Density-matrix conditions for a 12-site piece of the triangular lattice in the extended Hubbard model

The sites, with one orbital each, lie on a triangular grid:

                 1
   2       3   4
 5   6   7       8   9
      10  11      12

The 15 nearest-neighbour bonds are 3–4, 5–6–7, 8–9, 10–11, 1–4, 2–5, 2–6, 3–7, 4–8, 6–10, 7–10, 7–11, 8–12 and 9–12. The Hamiltonian is H = −t Σ hᵢⱼ + U Σ nᵢ↑nᵢ↓ + V Σ (nᵢ − 1)(nⱼ − 1), where hᵢⱼ = Σσ (c†ᵢσ cⱼσ + h.c.) hops along a bond. Here t = −1, U = 8 and V = 3 on the bonds, so energies are in units of |t|.

We bound E₀, the lowest energy of this finite lattice model with 14 electrons and any spin, by minimizing ⟨H⟩ under conditions that every two-electron density matrix obeys. The dual solutions are verified in interval arithmetic.

Bounds are rounded outwards (lower ones down, upper ones up, after a tiny safety margin that can shift even round values). Gaps, gains and their percentages come from the printed numbers.

The one-electron levels are −2.113, −1.784, −1.269, −1 (twice), −0.618, −0.512, 0.192, 1.269, 1.618, 2.277 and 2.941, so 14 free electrons close a shell below a gap of 0.704. The best determinant found, with Sᶻ = 1, gives E₀ ≤ 7.816 and a Lanczos vector of spin 0 over 627,264 determinants gives E₀ ≤ 5.789, a correlation energy of 2.027.

Averaged over spin rotations and the four permutations of the sites that preserve H, the one- and two-electron density matrices have 2967 distinct entries, which fix ⟨H⟩ and are tied by ⟨Σnᵢ⟩ = 14 and ⟨c†c(Σnᵢ − 14)⟩ = 0. Condition D asks for ⟨A†A⟩ ≥ 0 for every combination A of products cc, which gives blocks of 78 singlet and 66 triplet pairs. Alone, it lets all 91 electron pairs take the ground state of two electrons with the one-body terms divided by 13, after the products of charges are expanded. That energy is at least −1.8120 for a singlet and −1.8120 for a triplet, so E₀ ≥ 45 + 91×(−1.8120) = −119.8920. This puts 7.07 electrons in one orbital.

Q does the same for c†c†, and G for c†c less a constant, with 144 charge and 144 spin operators. T1 and T2 ask for ⟨A†A + AA†⟩ ≥ 0 with A made of ccc or of c†cc, in which three-electron terms cancel. Here their terms lie on at most two sites or on one of the 19 connected triples. Symmetry splits the blocks further.

conditions | largest block | seconds | E₀ ≥ | gap/correlation energy
DQ | 57 | 7.4 | −21.177 | 1330%
DG | 102 | 17 | 3.184 | 129%
DQG | 102 | 14 | 4.156 | 81%
DQG + T1 | 122 | 20 | 4.625 | 57%
DQG + T2 terms within a bond | 102 | 15 | 4.178 | 79%
DQG + T2 terms on any two sites | 286 | 24 | 4.346 | 71%
DQG + T1 + T2 | 376 | 31 | 4.843 | 47%

The optima found violate the missing conditions by these lowest eigenvalues, for A with a unit vector of coefficients over distinct products of spin orbitals.

optimum | Q (singlet, triplet) | G (charge, spin) | T1 (spin ½, 3/2) | T2 (spin ½, 3/2)
D | −6.0, −6.0 | −42, −42 | −6.0, −2.5 | −39, −39
DQ | imposed | −2.2, −1.1 | −0.50, −0.50 | −2.1, −1.1
DG | −0.22, −0.039 | imposed | −0.20, −0.014 | −0.20, −0.057
DQG | imposed | imposed | −0.043, −0.046 | −0.050, −0.044
DQG + T1 | imposed | imposed | imposed | −0.033, −0.033

A most violated T2 operator at the DQG optimum has 10%, 57% and 33% of its weight on one, two and three sites. Of the 0.687 that T1 and T2 gain together, T1 alone brings 68% and T2 within bonds 3%. Taking one block out of DQG lowers its unrounded bound by 25.333 for G's charge block, 0.938 for Q's singlets, 0.720 for G's spin block, 0.054 for D's singlets and 0.051 for Q's triplets, and by under 0.001 for D's triplets. Some of the uncertified optimal moments compare with the symmetry-averaged trial state's as follows.

moment | DQ | DQG | all five | trial state
⟨n₁⟩ | 1.966 | 1.178 | 1.170 | 1.139
⟨n₂⟩ | 1.248 | 1.195 | 1.200 | 1.191
⟨n₃⟩ | 1.003 | 1.197 | 1.185 | 1.119
⟨n₄⟩ | 1.030 | 1.069 | 1.040 | 1.018
⟨n₆⟩ | 1.000 | 1.144 | 1.143 | 1.210
⟨n₁↑n₁↓⟩ | 0.966 | 0.189 | 0.185 | 0.162
⟨n₂↑n₂↓⟩ | 0.248 | 0.228 | 0.240 | 0.240
⟨n₃↑n₃↓⟩ | 0.003 | 0.220 | 0.228 | 0.166
⟨n₄↑n₄↓⟩ | 0.030 | 0.182 | 0.182 | 0.158
⟨n₆↑n₆↓⟩ | 0.000 | 0.222 | 0.244 | 0.311
⟨h₁₄⟩ | −0.340 | −1.076 | −1.011 | −1.093
⟨h₂₅⟩ | −0.497 | −1.134 | −1.126 | −1.258
⟨h₂₆⟩ | 0.000 | −0.828 | −0.800 | −0.862
⟨h₃₄⟩ | −0.020 | −0.804 | −0.818 | −0.731
⟨h₃₇⟩ | −0.001 | −0.838 | −0.894 | −0.881
⟨S₁·S₄⟩ | 0.000 | −0.368 | −0.330 | −0.375
⟨S₂·S₅⟩ | 0.000 | −0.363 | −0.312 | −0.401
⟨S₂·S₆⟩ | 0.000 | −0.161 | −0.126 | −0.102
⟨S₃·S₄⟩ | 0.000 | −0.265 | −0.219 | −0.190
natural occupation 6 | 1.000 | 1.618 | 1.617 | 1.731
natural occupation 7 | 1.000 | 1.487 | 1.434 | 1.385
natural occupation 8 | 1.000 | 0.988 | 0.964 | 0.665
natural occupation 9 | 1.000 | 0.328 | 0.343 | 0.295

As the electron number N varies, the first three rungs give these lower bounds.

N | best determinant | trial spin | E₀ ≤ | DQ | DG | DQG | last gap/correlation energy
10 | −7.992 | 2 | −8.952 | −37.649 | −10.866 | −10.790 | 191%
11 | −6.497 | 1/2 | −7.641 | −42.177 | −9.614 | −9.510 | 163%
12 | −4.537 | 1 | −5.730 | −45.001 | −6.792 | −6.637 | 76%
13 | 1.441 | 1/2 | −0.188 | −34.177 | −2.447 | −1.953 | 108%
14 | 7.816 | 0 | 5.789 | −21.177 | 3.184 | 4.156 | 81%
15 | 14.642 | 1/2 | 12.564 | −8.177 | 10.098 | 11.405 | 56%
16 | 22.650 | 0 | 20.387 | 5.278 | 18.329 | 19.888 | 22%